Choosing N-representability conditions beyond P, Q and G: 7 electrons in 8 orbitals of FeC⁺ at 3.20 Å

FeC⁺, with its nuclei 3.20 Å apart along z. We keep 7 electrons in 8 atom-centred combinations of ROHF/def2-TZVP orbitals of the doublet, and freeze the other 24. They are 1 = dyz(Fe), 2 = s(C), 3 = s(Fe), 4 = p(C→Fe), 5 = px(C), 6 = dz²(Fe), 7 = py(C), 8 = dxy(Fe).

H = Σ h_pq E_pq + ½ Σ (pq|rs)(E_pq E_rs − δ_qr E_ps), where E_pq = a_p†a_q + b_p†b_q, and a and b annihilate up and down electrons. Our bounds are for this finite model, defined by these rounded integrals, with h_pq = h_qp, (pq|rs) = (qp|rs) = (rs|pq) and all others zero. All energies are in millihartree.
h11 = −2882, h22 = −2944, h33 = −1983, h44 = −2616, h55 = −2618, h66 = −2812, h77 = −2606, h88 = −2763, h17 = 1, h23 = −32, h24 = −120, h26 = 7, h34 = −38, h36 = −141, h46 = 11
(11|11) = 914, (11|22) = 163, (11|33) = 377, (11|44) = 180, (11|55) = 163, (11|66) = 838, (11|77) = 163, (11|88) = 827, (22|22) = 594, (22|33) = 174, (22|44) = 555, (22|55) = 582, (22|66) = 163, (22|77) = 578, (22|88) = 160, (33|33) = 295, (33|44) = 190, (33|55) = 175, (33|66) = 374, (33|77) = 174, (33|88) = 373, (44|44) = 571, (44|55) = 531, (44|66) = 180, (44|77) = 528, (44|88) = 176, (55|55) = 618, (55|66) = 164, (55|77) = 550, (55|88) = 161, (66|66) = 859, (66|77) = 163, (66|88) = 793, (77|77) = 609, (77|88) = 160, (88|88) = 877
(13|13) = 8, (16|16) = 24, (18|18) = 34, (23|23) = 1, (24|24) = 112, (25|25) = 120, (27|27) = 119, (34|34) = 6, (35|35) = 1, (36|36) = 15, (37|37) = 1, (38|38) = 8, (45|45) = 30, (46|46) = 1, (47|47) = 30, (57|57) = 31, (68|68) = 38
(11|17) = −4, (11|23) = −8, (11|24) = 25, (11|26) = −6, (11|34) = 8, (11|36) = 61, (11|46) = −14, (22|17) = 1, (22|23) = 6, (22|24) = −14, (22|34) = −14, (22|36) = 6, (22|46) = 1, (33|17) = −1, (33|23) = −3, (33|24) = 26, (33|26) = −1, (33|34) = 10, (33|36) = 15, (33|46) = −1, (44|17) = 1, (44|23) = 6, (44|24) = 18, (44|34) = −10, (44|36) = 9, (44|46) = 1, (55|17) = 1, (55|23) = 4, (55|24) = 4, (55|34) = −12, (55|36) = 6, (55|46) = 1, (66|17) = −4, (66|23) = −8, (66|24) = 25, (66|26) = −7, (66|34) = 8, (66|36) = 64, (66|46) = −14, (77|17) = 1, (77|23) = 5, (77|24) = 2, (77|34) = −12, (77|36) = 6, (77|46) = 1, (88|17) = −4, (88|23) = −8, (88|24) = 23, (88|26) = −6, (88|34) = 7, (88|36) = 52, (88|46) = −13
(13|16) = 3, (13|27) = 1, (13|47) = 1, (14|27) = 1, (23|24) = −7, (23|34) = 1, (24|34) = 8, (24|36) = 3, (24|46) = 1, (25|45) = 7, (26|36) = −1, (27|47) = 5, (34|36) = 2, (34|46) = 1, (35|45) = −2, (36|46) = −1, (37|47) = −1, (38|68) = 1, (48|68) = −1

How cheaply can we bound the energy E of the lowest doublet to within 5? The variational 2-RDM (two-electron reduced density matrix) lower bound, or bootstrap, is a semidefinite program. Its unknowns are the one- and two-body moments (expectation values), and it minimizes ⟨H⟩ under conditions that the true state meets. The moments that it finds, the minimizer, need not be those of any state. They can be taken real, and averaged over spin rotations and the changes of orbitals' signs that leave H unchanged. For an open shell, averaging over rotations makes the program smaller but the bound weaker. We start with the sum rules ⟨N⟩ = 7, ⟨E_pq N⟩ = 7⟨E_pq⟩ and ⟨S²⟩ = ¾, and with ⟨O†O⟩ ≥ 0 for every O that removes two electrons (the P condition), adds two (Q) or moves one (G). At each step we try further conditions, going on to larger ones, up to a limit, if none gains much. We shortlist them by their results, and from that list keep the cheapest that meets the target, or else the cheapest that gains at least three quarters as much as the best.

For orbital 1, say, α1 = a1†a1, β1 = b1†b1, α1′ = 1 − α1, n1 = E11, m1 = 2 − n1, q1 = n1 − 1, S1 is its spin, and z1, s1 and d1 project on zero, single and double occupation. A configuration lists the number of electrons in each orbital. The upper bound comes from a trial state, here the lowest doublet eigenvector, at −12125.77. Its main configurations, with their weights rounded down, are 12010111 88.2%, 12110011 3.1%, 12100111 2.5%, 10012111 2.1%, 11020111 1.6%, 11110111 1.4%. Numbers are computed in floating point unless they are called proved. Proved bounds are rounded outwards. Unproved energies and gains can be off by 1 in their last digit, as we round them so that they add up. Working uses the printed numbers, an expectation value given without working uses the unrounded moments, and a 0 may be a small number rounded.

Step 1. P, Q and G give −12182.79, which leaves a gap of 57.02. We show a few of the moments, rounded, in units of 10⁻³. We mostly pick ones that differ a lot from the trial state's, or that a test below depends on.
moment | meaning | trial state | minimizer
n3 | electrons in s(Fe) | 76 | 776
q8 | excess electrons in dxy(Fe) | 0 | −515
z2 | s(C) empty | 24 | 85
S2·S4 | spin correlation of s(C) and p(C→Fe) | 2 | 44
S2·S5 | spin correlation of s(C) and px(C) | 0 | 38
S5·S6 | spin correlation of px(C) and dz²(Fe) | 0 | −358
E34 | an electron from p(C→Fe) to s(Fe) | 191 | 482
Against the trial state, the minimizer changes the terms of H that move no electrons by +3.7. Among the others, it saves most on moving an electron from p(C→Fe) to s(Fe) (−33.1), then a pair from s(C) to py(C) (−27.1), then a pair from s(C) to p(C→Fe) (−14.3).

Erdahl's T2 condition is ⟨O†O + OO†⟩ ≥ 0 for any sum O of products of a creator followed by two annihilators. The three-body terms cancel. The negative eigenvalues of the whole T2 matrix, over spin orbitals, add up to −7780 in those units, with most weight on products of the orbitals 5†56 (3%), 2†12 (3%), 5†15 (2%) and 2†23 (2%).

To find the numbered tests, we scan thousands of simple inequalities at the minimizer, and pick a few that it breaks, favouring short ones with a large estimated gain. For contrast, we sometimes add one that it meets.

(1) W = S2·S3 − 3 S2·S5 vanishes unless s(C) has an unpaired electron. If only orbital 3 has one too, W ≥ −¾, and if only 5 has, W ≥ −¾. If both have, W is −½ in the quartet and ½ ± ½√13 in the doublets. So, rounding down, W ≥ −(11/8) s2.
⟨(11/8) s2 + S2·S3 − 3 S2·S5⟩ = (11/8)(41) + (−35) − 3(38) ≈ −93, which is impossible. The trial state gives 34. Mixing in 93/127 ≈ 73% of the trial state would repair it, so alone it can close at most that much of the gap.

(2) X = −q1 − q6 − q8, or 3 less the electrons in dyz(Fe), dz²(Fe) and dxy(Fe), takes integer values, so X² ≥ X.
⟨X⟩ = ⟨−q1 − q6 − q8⟩ = −(−32) − (−44) − (−515) = 591
⟨X²⟩ = ⟨3 − s1 − s6 − s8 + 2 q1q6 + 2 q1q8 + 2 q6q8⟩ = 3000 − 967 − 954 − 484 + 2(31) + 2(−67) + 2(−71) = 381
⟨½X(X − 1)⟩ = ½(381) − ½(591) = −105, which is impossible. The trial state gives 0.8.

(3) The spin of p(C→Fe) can couple to s(C) only while that holds one electron, and S2·S4 is −¾ in a singlet and ¼ in a triplet. So S2·S4 ≤ ¼ s2.
⟨¼ s2 − S2·S4⟩ = ¼(41) − 44 ≈ −34, which is impossible. The trial state gives 5.4.

T2′ extends T2 by letting each of its two squares add its own single annihilators, on any of the same orbitals, to O. Braces limit O to some orbitals. Three sets in braces give the orbitals for each of O's three factors. Doublet or quartet limits O to that spin. We can ask that a few orbitals have a positive reduced density matrix, with only the electron numbers and spins that the other orbitals can complete. Its higher moments are new unknowns, shared with any other condition on those orbitals.
A condition's cost is its number of Lagrange multipliers: one for an equation or inequality, and r(r + 1)/2 for each spin block with r rows, which makes 6304 for P, Q and G. Its least eigenvalue is that of its matrix at the current minimizer, in the moments' units, with a row for each distinct product of operators. Its gain is the rise in the bound when we add it and solve again. A density matrix has a row for each allowed state. Higher moments are chosen to make the least eigenvalue as large as possible, even where kept conditions share them.
To search for good orbitals for a type of condition, we estimate the gains of many choices, solve with up to three of the most promising, and list the best. Other candidates may just take the orbitals of a numbered test. In all we solve with 17 conditions, and list 12.
condition | cost | least eigenvalue | gain
(1) alone | 1 | – | 2.61
density matrix of {2,4} | 15 | −18 | 4.69
T2 on {2,4} | 39 | −46 | 3.88
(2) for every choice of orbitals | 56 | – | 20.17
(3) for every choice of orbitals | 56 | – | 9.98
doublet T2 on {2}†{5,7}{2,3,4} | 78 | −37 | 8.88
density matrix of {1,6,8} | 105 | −2.2 | 20.11
density matrix of {2,3,5} | 105 | −3.8 | 4.60
density matrix of {2,3,4} | 105 | −5.0 | 9.39
T2′ on {2}†{2,3,4}{2,4,5} | 274 | −49 | 8.37
quartet T2 on {2,3,4,8} | 300 | −32 | 2.53
density matrices of all pairs | 420 | −18 | 16.11
We keep (2) for every choice of orbitals, and the gap falls to 36.85.

Step 2.
moment | meaning | trial state | minimizer
n3 | electrons in s(Fe) | 76 | 777
z2 | s(C) empty | 24 | 82
S1·S5 | spin correlation of dyz(Fe) and px(C) | 0 | −337
S2·S5 | spin correlation of s(C) and px(C) | 0 | 35
E34 | an electron from p(C→Fe) to s(Fe) | 191 | 446

The negative eigenvalues of T2 add up to −9294, led by 3†34 (3%), 5†15 (2%), 3†13 (2%) and 5†56 (2%).

(4) The spin of px(C) can couple to s(C) only while that holds one electron. So S2·S5 ≤ ¼ s2.
⟨¼ s2 − S2·S5⟩ = ¼(37) − 35 = −25.75, which is impossible. The trial state gives 7.8.

(5) An odd number of electrons in p(C→Fe) leaves a net spin. With Y = q4 and T = 2 S2 − S4, Y + 2Tz is odd, so its square is at least 1, and averaging over rotations gives 3Y² + 4T² ≥ 3.
⟨Y²⟩ = ⟨1 − s4⟩ = 1000 − 748 = 252
⟨T²⟩ = ⟨3 s2 + ¾ s4 − 4 S2·S4⟩ = 3(37) + ¾(748) − 4(40) = 512
⟨3Y² + 4T² − 3⟩ = 3(252) + 4(512) − 3000 = −196, which is impossible. The trial state gives 338.

(6) The spin of s(C) can't pair fully with dyz(Fe), s(Fe), dz²(Fe) and dxy(Fe) at once. They have spin j ≤ 2, and its product with a spin ½ is at least −(j + 1)/2. So S2·(S1 + S3 + S6 + S8) ≥ −(3/2) s2.
⟨(3/2) s2 + S1·S2 + S2·S3 + S2·S6 + S2·S8⟩ = (3/2)(37) + (−53) + (−30) + (−47) + (−23) = −97.5, which is impossible. The trial state gives 8.6.

We solve with 15 conditions, and list 11.
condition | cost | least eigenvalue | gain
(6) alone | 1 | – | 1.92
density matrix of {2,5} | 15 | −13 | 3.45
density matrix of {2,4} | 15 | −17 | 3.52
T2 on {2,4} | 39 | −43 | 2.91
(5) for every choice of orbitals | 56 | – | 0.36
(4) for every choice of orbitals | 56 | – | 8.66
quartet T2 on {2,4}†{2,4,6}{3,4,6} | 78 | −22 | 1.86
T2′ on {3}†{1,3}{1,6} | 97 | −89 | 0.85
density matrix of {1,6,8} | 105 | −0.90 | 0.36
quartet T2 on {2,3,4,6} | 300 | −67 | 3.49
doublet T2 on {1,3,4}†{1,6}{1,3,6} | 300 | −84 | 1.15
The last addition has cut the gain of the density matrix of {1,6,8} from 20.11 to 0.36. We keep (4) for every choice of orbitals, and the gap falls to 28.19.

Step 3.
moment | meaning | trial state | minimizer
n3 | electrons in s(Fe) | 76 | 720
q8 | excess electrons in dxy(Fe) | 0 | −501
s8 | dxy(Fe) singly occupied | 1000 | 497
q1q8 | excess electrons in dyz(Fe) times excess electrons in dxy(Fe) | 0 | −45
E34 | an electron from p(C→Fe) to s(Fe) | 191 | 411

T1 is like T2, but for products of three annihilators. The negative eigenvalues of T1 add up to −1326, led by 136 (5%), 344 (5%), 234 (5%) and 146 (4%). Those of T2 add up to −8192, led by 3†34 (3%), 3†13 (2%), 3†36 (2%) and 5†13 (2%).

(7) X = −q1 − q8, or 2 less the electrons in dyz(Fe) and dxy(Fe), takes integer values, so X² ≥ X.
⟨X⟩ = ⟨−q1 − q8⟩ = −(−27) − (−501) = 528
⟨X²⟩ = ⟨2 − s1 − s8 + 2 q1q8⟩ = 2000 − 953 − 497 + 2(−45) = 460
⟨½X(X − 1)⟩ = ½(460) − ½(528) = −34, which is impossible. The trial state gives 0.2.

We solve with 18 conditions, and list 12.
condition | cost | least eigenvalue | gain
density matrix of {1,8} | 15 | −4.3 | 0.23
(7) for every choice of orbitals | 28 | – | 0.30
T2 on {2,4} | 39 | −5.7 | 0.28
doublet T2 on {2,3,4}†{1}{3,4,6} | 171 | −106 | 1.78
quartet T2 on {2,3,4}†{2,4,6}{3,4,6} | 171 | −60 | 2.17
T2′ on {3,4}†{1}{1,3,4,6} | 274 | −112 | 1.83
quartet T2 on {2,3,4,6} | 300 | −64 | 2.53
density matrices of {1,3,6}, {2,3,4}, {2,4,8} and {3,4,6} | 420 | −10 | 9.45
density matrices of all pairs | 420 | −8.1 | 2.62
doublet T2 on {1,2,3,4,5}†{1,3}{1,6} | 630 | −94 | 1.37
quartet T2 on {2,3,4,8}†{2,4,6,8}{3,4,6,8} | 820 | −61 | 2.38
T1 on {2,3,4,5,7} | 875 | −19 | 2.87
We keep the density matrices of {1,3,6}, {2,3,4}, {2,4,8} and {3,4,6}, and the gap falls to 18.74.

Step 4.
moment | meaning | trial state | minimizer
n3 | electrons in s(Fe) | 76 | 658
s8 | dxy(Fe) singly occupied | 1000 | 576
q4n5 | excess electrons in p(C→Fe) times electrons in px(C) | −1 | −139
S4·S5 | spin correlation of p(C→Fe) and px(C) | 0 | 77
E34 | an electron from p(C→Fe) to s(Fe) | 191 | 386
Against the trial state, the minimizer changes the terms of H that move no electrons by +30.2. Among the others, it saves most on moving an electron from p(C→Fe) to s(Fe) (−22.3), then a pair from s(C) to py(C) (−13.0), then an electron from dz²(Fe) to s(Fe) (−10.2).

The negative eigenvalues of T1 add up to −1009, led by 256 (7%), 117 (6%), 113 (5%) and 237 (4%). Those of T2 add up to −6960, led by 7†17 (2%), 1†34 (2%), 1†17 (2%) and 7†16 (2%).

(8) This tests the spins and occupations of s(C), p(C→Fe) and px(C) with the T1 operators u = a2a4b5 and v = a2b4a5, writing (u,v) for ⟨u†v + vu†⟩.
(u,u) = ⟨α2α4β5 + α2′α4′β5′⟩ = ⟨¼ m2 + ¼ n5 − ¼ m2q4 − ¼ m2n5 + ¼ q4n5 + ⅓ S2·S4 − ⅓ S2·S5 − ⅓ S4·S5⟩ = ¼(123) + ¼(448) − ¼(24) − ¼(150) + ¼(−139) + ⅓(2) − ⅓(11) − ⅓(77) ≈ 36
(v,v) = ⟨α2β4α5 + α2′β4′α5′⟩ = ⟨¼ m2 + ¼ n5 − ¼ m2q4 − ¼ m2n5 + ¼ q4n5 − ⅓ S2·S4 + ⅓ S2·S5 − ⅓ S4·S5⟩ = ¼(123) + ¼(448) − ¼(24) − ¼(150) + ¼(−139) − ⅓(2) + ⅓(11) − ⅓(77) ≈ 42
(u,v) = ⟨−a4†b5†b4a5⟩ = ⟨⅔ S4·S5⟩ = ⅔(77) ≈ 51
For O = u − v, (O,O) = 36 + 42 − 2(51) = −24, which is impossible. The trial state gives 7.3.

We solve with 38 conditions, and list 12. From a long list like this one we also drop some at random, but never the best of all.
condition | cost | least eigenvalue | gain
T1 on {2,4,5} | 37 | −14 | 0.27
(8) for every choice of orbitals | 168 | – | 0.44
T2′ on {3,4,6}†{1,7}{1,7} | 259 | −59 | 0.79
density matrices of all pairs | 420 | −6.3 | 1.45
T1 on {2,3,4,5,7} | 875 | −15 | 1.82
density matrices of {1,6,7,8} and {2,3,4,6} | 1888 | −1.2 | 4.58
T1 on {2,3,4,5,6,7} | 2695 | −23 | 2.50
T1 on {2,3,4,5,6,7,8} | 6958 | −23 | 2.53
quartet T2 on {1,2,3,4,6,7,8} | 10878 | −62 | 1.90
all of T1 | 15792 | −69 | 3.74
T2′ on {1,3,4,6,7,8} | 30201 | −152 | 3.46
T2 on {1,2,3,4,5,6,7}†{1,2,3,4,7}{1,3,4,5,6} | 50239 | −115 | 4.90
We keep the density matrices of {1,6,7,8} and {2,3,4,6}, and the gap falls to 14.16.

Step 5.
moment | meaning | trial state | minimizer
n3 | electrons in s(Fe) | 76 | 718
n5q7 | electrons in px(C) times excess electrons in py(C) | 0 | −270
S4·S6 | spin correlation of p(C→Fe) and dz²(Fe) | −383 | 31
S5·S7 | spin correlation of px(C) and py(C) | 0 | 53
E34 | an electron from p(C→Fe) to s(Fe) | 191 | 403

The negative eigenvalues of T2 add up to −7411, led by 6†14 (3%), 4†16 (3%), 1†16 (2%) and 1†17 (2%).

(9) This tests the spins and occupations of s(C), px(C) and py(C) with the T1 operators u = a2a5b7 and v = a2b5a7.
(u,u) = ⟨α2α5β7 + α2′α5′β7′⟩ = ⟨¼ m2 + ¼ n5 − ¼ m2n5 − ¼ m2q7 + ¼ n5q7 + ⅓ S2·S5 − ⅓ S2·S7 − ⅓ S5·S7⟩ = ¼(111) + ¼(484) − ¼(142) − ¼(19) + ¼(−270) + ⅓(9) − ⅓(9) − ⅓(53) ≈ 23.3
(v,v) = ⟨α2β5α7 + α2′β5′α7′⟩ = ⟨¼ m2 + ¼ n5 − ¼ m2n5 − ¼ m2q7 + ¼ n5q7 − ⅓ S2·S5 + ⅓ S2·S7 − ⅓ S5·S7⟩ = ¼(111) + ¼(484) − ¼(142) − ¼(19) + ¼(−270) − ⅓(9) + ⅓(9) − ⅓(53) ≈ 23.3
(u,v) = ⟨−a5†b7†b5a7⟩ = ⟨⅔ S5·S7⟩ = ⅔(53) ≈ 35
For O = u − v, (O,O) = 23.3 + 23.3 − 2(35) = −23.4, which is impossible. The trial state gives 16.5.

Occupation probabilities are only the diagonal of a density matrix: each pattern of up and down electrons on the orbitals gets a nonnegative probability.
We solve with 7 conditions, and list 6.
condition | cost | least eigenvalue | gain
(9) with any coefficients | 3 | −13 | 0.40
occupation probabilities of {2,4,5} | 36 | −0.30 | 0.03
density matrix of {2,5,7} | 105 | −0.78 | 1.30
doublet T2 on {1,2,4,5,7}†{2,3,5,7}{3,4,5,6,7} | 12090 | −50 | 1.46
quartet T2 | 25200 | −103 | 1.83
T2 on {1,2,3,4,5,6,7}†{1,2,3,4,7}{1,3,4,5,6} | 50239 | −152 | 2.46
We keep T2 on {1,2,3,4,5,6,7}†{1,2,3,4,7}{1,3,4,5,6}, and the gap falls to 11.70.

Step 6. The unit is now 10⁻⁴.
moment | meaning | trial state | minimizer
n3 | electrons in s(Fe) | 758 | 7538
s8 | dxy(Fe) singly occupied | 10000 | 4980
n5q7 | electrons in px(C) times excess electrons in py(C) | 0 | −3022
S5·S7 | spin correlation of px(C) and py(C) | 0 | 463
E34 | an electron from p(C→Fe) to s(Fe) | 1915 | 4216

The negative eigenvalues of T2 add up to −7001, led by 3†34 (6%), 2†27 (5%), 5†15 (5%) and 4†38 (4%).

(10) This tests the spins and occupations of s(C), px(C) and py(C) with the T1 operators u = a2a5b7, v = a2b5a7 and w = a1a4b5.
(u,u) = ⟨α2α5β7 + α2′α5′β7′⟩ = ⟨¼ m2 + ¼ n5 − ¼ m2n5 − ¼ m2q7 + ¼ n5q7 + ⅓ S2·S5 − ⅓ S2·S7 − ⅓ S5·S7⟩ = 170
(v,v) = ⟨α2β5α7 + α2′β5′α7′⟩ = ⟨¼ m2 + ¼ n5 − ¼ m2n5 − ¼ m2q7 + ¼ n5q7 − ⅓ S2·S5 + ⅓ S2·S7 − ⅓ S5·S7⟩ = 175
(w,w) = ⟨α1α4β5 + α1′α4′β5′⟩ = ⟨¼ − ¼ q1 − ¼ q4 + ¼ q1q4 + ¼ q1n5 + ¼ q4n5 + ⅓ S1·S4 − ⅓ S1·S5 − ⅓ S4·S5⟩ = 2251
(u,v) = ⟨−a5†b7†b5a7⟩ = ⟨⅔ S5·S7⟩ = 308
(u,w) = 0
(v,w) = ⟨−a1†a4†a7a2⟩ = ⟨−⅙ E12E47 + ⅙ E42E17⟩ = −143
For O = 11u − 11v − w, (O,O) = 121(170) + 121(175) + 2251 − 242(308) − 22(0) + 22(−143) = −33686, which is impossible. The trial state gives 21276.

We solve with 5 conditions, and list 4.
condition | cost | least eigenvalue | gain
(10) with any coefficients | 6 | −140 | 0.29
density matrix of {2,3,4,7} | 944 | −4.0 | 2.29
T2′ on {1,2,3,4,8}†{2,4,7,8}{1,2,3,4,7} | 16513 | −166 | 0.96
T2 on {1,2,3,4,6,7,8} | 69874 | −222 | 1.42
We keep the density matrix of {2,3,4,7}, and the gap falls to 9.41.

Step 7.
moment | meaning | trial state | minimizer
n3 | electrons in s(Fe) | 758 | 8011
q7 | excess electrons in py(C) | 0 | −4016
n5q7 | electrons in px(C) times excess electrons in py(C) | 0 | −3590
S3·S4 | spin correlation of s(Fe) and p(C→Fe) | −225 | −3568
E34 | an electron from p(C→Fe) to s(Fe) | 1915 | 4385
Against the trial state, the minimizer changes the terms of H that move no electrons by +27.6. Among the others, it saves most on moving an electron from p(C→Fe) to s(Fe) (−27.4), then a pair from s(C) to py(C) (−16.0), then an electron from dz²(Fe) to s(Fe) (−10.3).

The negative eigenvalues of T2 add up to −6522, led by 3†34 (6%), 4†38 (5%), 4†34 (5%) and 2†24 (4%).

(11) X = m2 − q4 − n5 − q7, or 4 less the electrons in s(C), p(C→Fe), px(C) and py(C), takes integer values, so X² ≥ X.
⟨X⟩ = ⟨m2 − q4 − n5 − q7⟩ = 899 − (−1224) − 4867 − (−4016) = 1272
⟨X²⟩ = ⟨2 + m2 + n5 + 2 z2 − s4 + 2 d5 − s7 − 2 m2q4 − 2 m2n5 − 2 m2q7 + 2 q4n5 + 2 q4q7 + 2 n5q7⟩ = 20000 + 899 + 4867 + 2(320) − 8084 + 2(99) − 5752 − 2(38) − 2(1229) − 2(48) + 2(−978) + 2(42) + 2(−3590) = 1086
⟨½X(X − 1)⟩ = ½(1086) − ½(1272) = −93, which is impossible. The trial state gives 38. So alone it can close at most 93/131 ≈ 71% of the gap.

condition | cost | least eigenvalue | gain
(11) alone | 1 | – | 0.15
density matrix of {2,4,5,7} | 944 | −1.8 | 1.89
T2 on {1,3,4,6,8} | 9150 | −192 | 0.06
quartet T2 | 25200 | −250 | 0.40
T2 on {1,2,3,4,6,7,8} | 69874 | −203 | 0.35
T2′ on {1,2,3,4,5,6,7}†{1,3,4,6,8}{1,2,3,4,5,7} | 83947 | −204 | 1.41
We keep the density matrix of {2,4,5,7}, and the gap falls to 7.52.

Step 8.
moment | meaning | trial state | minimizer
n3 | electrons in s(Fe) | 758 | 7583
s8 | dxy(Fe) singly occupied | 10000 | 4722
S4·S5 | spin correlation of p(C→Fe) and px(C) | 0 | 1025
E34 | an electron from p(C→Fe) to s(Fe) | 1915 | 4404
E34n5 | an electron from p(C→Fe) to s(Fe), times electrons in px(C) | 82 | 2898

The negative eigenvalues of T2 add up to −5711, led by 3†34 (7%), 4†38 (5%), 5†15 (4%) and 4†34 (4%).

(12) Let T = S2 + S5, the spin of s(C) and px(C), and R = S − T. They must couple to spin ½, so T·S = ½(S² + T² − R²) is 0 if T² = 0, and otherwise has these ranges: T² = ¾, −¼ to ¾; T² = 2, −½ to 1. So 1 + 2 T² + 10 T·S ≥ 0.
⟨T²⟩ = ⟨¾ s2 + ¾ s5 + 2 S2·S5⟩ = ¾(258) + ¾(5291) + 2(40) ≈ 4242
⟨T·R⟩ = ⟨S1·S2 + S2·S3 + S2·S4 + S2·S6 + S2·S7 + S2·S8 + S1·S5 + S3·S5 + S4·S5 + S5·S6 + S5·S7 + S5·S8⟩ = −55 + (−60) + 16 + (−57) + 52 + (−158) + (−2433) + (−834) + 1025 + (−1967) + 179 + (−1417) = −5709
With T·S = T² + T·R, ⟨1 + 2 T² + 10 T·S⟩ = ⟨1 + 12 T² + 10 T·R⟩ = 10000 + 12(4242) + 10(−5709) = 3814, so it holds. The trial state gives 9887.

(13) This tests the amplitude for moving an electron from p(C→Fe) to s(Fe) with the T1 operators u = a2a4b5, v = a2b4a5, w = a2a3b5 and x = a2b3a5.
(u,u) = ⟨α2α4β5 + α2′α4′β5′⟩ = ⟨¼ m2 + ¼ n5 − ¼ m2q4 − ¼ m2n5 + ¼ q4n5 + ⅓ S2·S4 − ⅓ S2·S5 − ⅓ S4·S5⟩ = 700
(v,v) = ⟨α2β4α5 + α2′β4′α5′⟩ = ⟨¼ m2 + ¼ n5 − ¼ m2q4 − ¼ m2n5 + ¼ q4n5 − ⅓ S2·S4 + ⅓ S2·S5 − ⅓ S4·S5⟩ = 716
(w,w) = ⟨α2α3β5 + α2′α3′β5′⟩ = ⟨½ m2 − ¼ m2n3 − ¼ m2n5 + ¼ n3n5 + ⅓ S2·S3 − ⅓ S2·S5 − ⅓ S3·S5⟩ = 1494
(x,x) = ⟨α2β3α5 + α2′β3′α5′⟩ = ⟨½ m2 − ¼ m2n3 − ¼ m2n5 + ¼ n3n5 − ⅓ S2·S3 + ⅓ S2·S5 − ⅓ S3·S5⟩ = 1561
(u,v) = ⟨−a4†b5†b4a5⟩ = ⟨⅔ S4·S5⟩ = 683
(u,w) = ⟨−a3†a4α2′ + a3†a4β5⟩ = ⟨−⅙ E34m2 + ⅓ E34n5 − ⅙ E32E24 + ⅙ E54E35⟩ = 545
(u,x) = ⟨−a5†b3†b5a4⟩ = ⟨−⅙ E34n5 − ⅓ E54E35⟩ = 195
(v,w) = ⟨−a3†b5†b4a5⟩ = ⟨−⅙ E34n5 − ⅓ E54E35⟩ = 195
(v,x) = ⟨−b3†b4α2′ + b3†b4α5⟩ = ⟨−⅓ E34m2 + ⅓ E34n5 + ⅙ E32E24 + ⅙ E54E35⟩ = 572
(w,x) = ⟨−a3†b5†b3a5⟩ = ⟨⅔ S3·S5⟩ = −556
For O = 6u − 6v − w + x, (O,O) = 36(700) + 36(716) + 1494 + 1561 − 72(683) − 12(545) + 12(195) + 12(195) − 12(572) − 2(−556) = −2757, which is impossible. The trial state gives 3827.

We solve with 9 conditions, and list 7.
condition | cost | least eigenvalue | gain
(12) for every choice of orbitals | 28 | – | 0.00
occupation probabilities of {3,4,8} | 36 | 0.30 | 0.00
density matrix of {2,3,4,5} | 944 | −1.4 | 1.18
density matrix of {3,4,6,8} | 944 | −3.8 | 1.83
doublet T2 on {1,2,3,4,5,6,7,8}†{1,2,4,5,7}{1,2,3,4,5,7,8} | 64980 | −139 | 0.31
T2 on {1,3,4,5,6,7,8} | 69874 | −229 | 0.32
T2′ on {1,2,3,4,5,6,7}†{1,3,4,6,8}{1,2,3,4,5,7} | 83947 | −190 | 1.56
We keep the density matrix of {3,4,6,8}, and the gap falls to 5.69.

We stop here, at our limit of eight steps.

These eight additions cost 55491, and fall short of the target. Leaving out each addition in turn would lose 0.00, 0.00, 0.09, 2.98, 1.93, 0.97, 1.60 and 1.83. For comparison, P, Q and G would leave 48.32 with all of T1 at a cost of 15792, or 29.81 with all of T2′ at a cost of 164856.

For the member of the multiplet with Sz = S, which S₊ annihilates, instead of the average over rotations, P, Q and G alone would cost 18200 and leave an energy gap of 53.53.

For the conditions that we kept, the Lagrange multipliers write H as a constant plus terms with nonnegative expectation values (a sum-of-squares certificate, too long to print). Rounding them and the trial state, checking in exact arithmetic and rounding the result outwards proves −12131.46 ≤ E ≤ −12125.76.
Evaluating the certificate in the trial state shows where the remaining gap is, rounded so as to add up: 0.44 in P, 0.05 in Q, 1.24 in G, 0.09 in the density matrices of {1,3,6}, {2,3,4}, {2,4,8} and {3,4,6}, 1.07 in the density matrices of {1,6,7,8} and {2,3,4,6}, 1.83 in T2 on {1,2,3,4,5,6,7}†{1,2,3,4,7}{1,3,4,5,6}, 0.29 in the density matrix of {2,3,4,7}, 0.19 in the density matrix of {2,4,5,7} and 0.49 in the density matrix of {3,4,6,8}. The other conditions have under 0.01 each.